Relaxation rate of a facilitated spin chain with a softened constraint

In equilibrium the sites of an infinite chain independently hold 0 or 1, with probabilities 1/3 and 2/3. Site i is redrawn at rate 1 if at least one of the sets {i + 1, i + 3} and {i − 1, i + 2, i + 3} holds only 1's, and at rate 1/10 otherwise. Bound the generator's gap Δ.

All bounds are rounded outwards (lower ones down, upper ones up). The percentage width comes from the printed bounds, as does the percentage after “at least”, which is rounded down.

Minus the generator is H = Σhᵢ, where hᵢ = g(1 − average over site i), and the rate g depends on the context, which is written with a dot for that site. Comparison with independent sites gives Δ ≥ 1/10.

On 2 free sites (in parentheses) between fixed ones, the slowest blocks of H are
0(00,01,10,11)000 (and 5 more with this spectrum): [[4,−2,−2,0], [−1,3,0,−2], [−1,0,3,−2], [0,−1,−1,2]]/30, eigenvalues 0, 1/10 (×2), 1/5
0(00,01,10,11)010 (and 2 more with this spectrum): [[4,−2,−2,0], [−1,21,0,−20], [−1,0,3,−2], [0,−10,−1,11]]/30, characteristic polynomial x(10x − 1)(100x² − 120x + 17), eigenvalues 0, 1/10, (6 − √19)/10, (6 + √19)/10
0(00,01,10,11)011 (and 1 more with this spectrum): [[4,−2,−2,0], [−1,21,0,−20], [−1,0,21,−20], [0,−10,−10,20]]/30, characteristic polynomial x(10x − 7)(10x² − 15x + 2), eigenvalues 0, (15 − √145)/20, 7/10, (15 + √145)/20
0(00,01,10,11)101 (and 2 more with this spectrum): [[22,−20,−2,0], [−10,12,0,−2], [−1,0,21,−20], [0,−1,−10,11]]/30, eigenvalues 0, 1/10, 1, 11/10
0(00,01,10,11)111: [[22,−20,−2,0], [−10,30,0,−20], [−1,0,21,−20], [0,−10,−10,20]]/30, eigenvalues 0, 1/2, 1, 8/5

On 3 free sites, the slowest blocks of H are
0(000,001,010,011,100,101,110,111)000 (and 3 more with this spectrum): [[6,−2,−2,0,−2,0,0,0], [−1,5,0,−2,0,−2,0,0], [−1,0,5,−2,0,0,−2,0], [0,−1,−1,4,0,0,0,−2], [−1,0,0,0,5,−2,−2,0], [0,−1,0,0,−1,4,0,−2], [0,0,−1,0,−1,0,4,−2], [0,0,0,−1,0,−1,−1,3]]/30, eigenvalues 0, 1/10 (×3), 1/5 (×3), 3/10
0(000,001,010,011,100,101,110,111)010 (and 2 more with this spectrum): [[6,−2,−2,0,−2,0,0,0], [−1,23,0,−20,0,−2,0,0], [−1,0,5,−2,0,0,−2,0], [0,−10,−1,13,0,0,0,−2], [−1,0,0,0,5,−2,−2,0], [0,−1,0,0,−1,22,0,−20], [0,0,−1,0,−1,0,4,−2], [0,0,0,−1,0,−10,−1,12]]/30, characteristic polynomial x(10x − 1)²(5x − 1)(100x² − 120x + 17)(10x² − 14x + 3), eigenvalues 0, 1/10 (×2), (6 − √19)/10, 1/5, (7 − √19)/10, …

Upper bounds. A test function Σₓe^(ikx)uₓ gives Δ ≤ f/S, its Dirichlet form over its variance, per site. Below, [w] is 1 where the string w occurs and 0 elsewhere. For u = [000] at k = 0, f sums probability × rate × |change|² over one direction of each move that contributes: 00(1→0)00 2/243 × 1/30 × 9; 00(1→0)01 4/243 × 1/30 × 4; 00(1→0)100 4/729 × 1/30 × 1; 00(1→0)101 8/729 × 1/3 × 1; 00(1→0)110 8/729 × 1/30 × 1; 00(1→0)111 16/729 × 1/3 × 1; 10(1→0)00 4/243 × 1/30 × 4; 10(1→0)01 8/243 × 1/30 × 1; 1(1→0)00 4/81 × 1/30 × 1. S is the Fourier sum of the covariances at all distances, and both come from unrounded values. The best few distinct bounds from each length of string, with k the best multiple of π/2 or π/3 for each u:
u | mean | covariance at distance 0, 1, … | k | S | f | Δ ≤
[0] | 1/3 | 2/9 | 0 | 2/9 | 53/405 | 53/90
[00] | 1/9 | 8/81, 2/81 | 0 | 4/27 | 28/405 | 7/15
[10] | 2/9 | 14/81, −4/81 | π | 22/81 | 23/135 | 69/110
[000] | 1/27 | 26/729, 8/729, 2/729 | 0 | 46/729 | 77/3645 | 77/230
[101] | 4/27 | 92/729, −16/729, 8/729 | π | 140/729 | 88/729 | 22/35
[0000] | 1/81 | 80/6561, 26/6561, 8/6561, 2/6561 | 0 | 152/6561 | 284/32805 | 71/190
[00000] | 1/243 | 242/59049, 80/59049, 26/59049, 8/59049, … | 0 | 158/19683 | 0.00343 | 0.428
[000000] | 1/729 | 0.00137, 0.000455, 80/531441, 26/531441, … | 0 | 0.00272 | 0.00133 | 0.489
Optimizing u on 2, 3, 7, 9 sites (2, 4, 64, 256 parameters, 0.8 s) gives Δ ≤ 0.463, 0.315, 0.248, 0.244 at k = 0.

Lower bounds. Let εₘ be the least nonzero level of m consecutive terms with the worst fixed boundary. Terms more than 3 apart commute, so their products are ≥ 0, and ‖h‖ ≤ 1. Squaring the block and adding its translates, as Knabe did, then gives Δ ≥ (mεₘ − 3²)/(m − 3), which no length below makes positive. More flexibly, a semidefinite program makes Σᵢⱼhᵢhⱼ/(m − |i − j|) − γΣhᵢ/m + Y⊗1 − 1⊗Y ≥ 0 on the block, where Y acts on the excited states of m − 1 terms, within each class of strings that they connect. Over all translates Y cancels and only distant products are missing, so H² ≥ γH and Δ ≥ γ.
m | largest matrix | εₘ ≥ | that boundary | unknowns in Y | γ | seconds
4 | 16 | 1/10 | 0…000 | 448 | 0.0891 | 0.2
5 | 32 | 1/10 | 0…000 | 1920 | 0.141 | 3
6 | 64 | 1/10 | 0…000 | 7936 | 0.161 | 88
7 | 128 | 0.099999 | 0…000 | – | not run | 0.2
8 | 256 | 0.099999 | 0…000 | – | not run | 0.9

What mattered at m = 5. Each version of that inequality is limited by a worst block state (uncertified), whose products at distance 0, 1, … add up to about the best γ, in units of its energy. With Y = 0 it has 22, 46, 5, 10, 17% of its energy on successive terms, whereas Y forces equal shares.
version | % of its energy in the leading contexts | products by distance | γ
Y = 0 | 1·111: 34, 0·111: 19, 1·011: 14, 1·101: 7, the rest: 26 | 0.807, −0.042, −0.087, −0.750, 0.002 | none
no products beyond distance 3 | 1·111: 15, 0·111: 13, 1·011: 12, 1·101: 8, the rest: 52 | 0.565, −0.063, −0.028, −0.363 | 0.111
full | 1·111: 16, 0·111: 13, 1·011: 12, 1·110: 9, the rest: 50 | 0.573, −0.051, −0.031, −0.366, 0.017 | 0.141

So 0.161 ≤ Δ ≤ 0.244, a width of 34% of the upper bound. The level ε₈ ≤ 0.100001, with ≈0, ≈0, ≈0, ≈0, ≈0, 31, 31, 38% of its energy on successive terms (averaged over its degenerate states), lies at least 37% below Δ: the ends put it inside the bulk gap.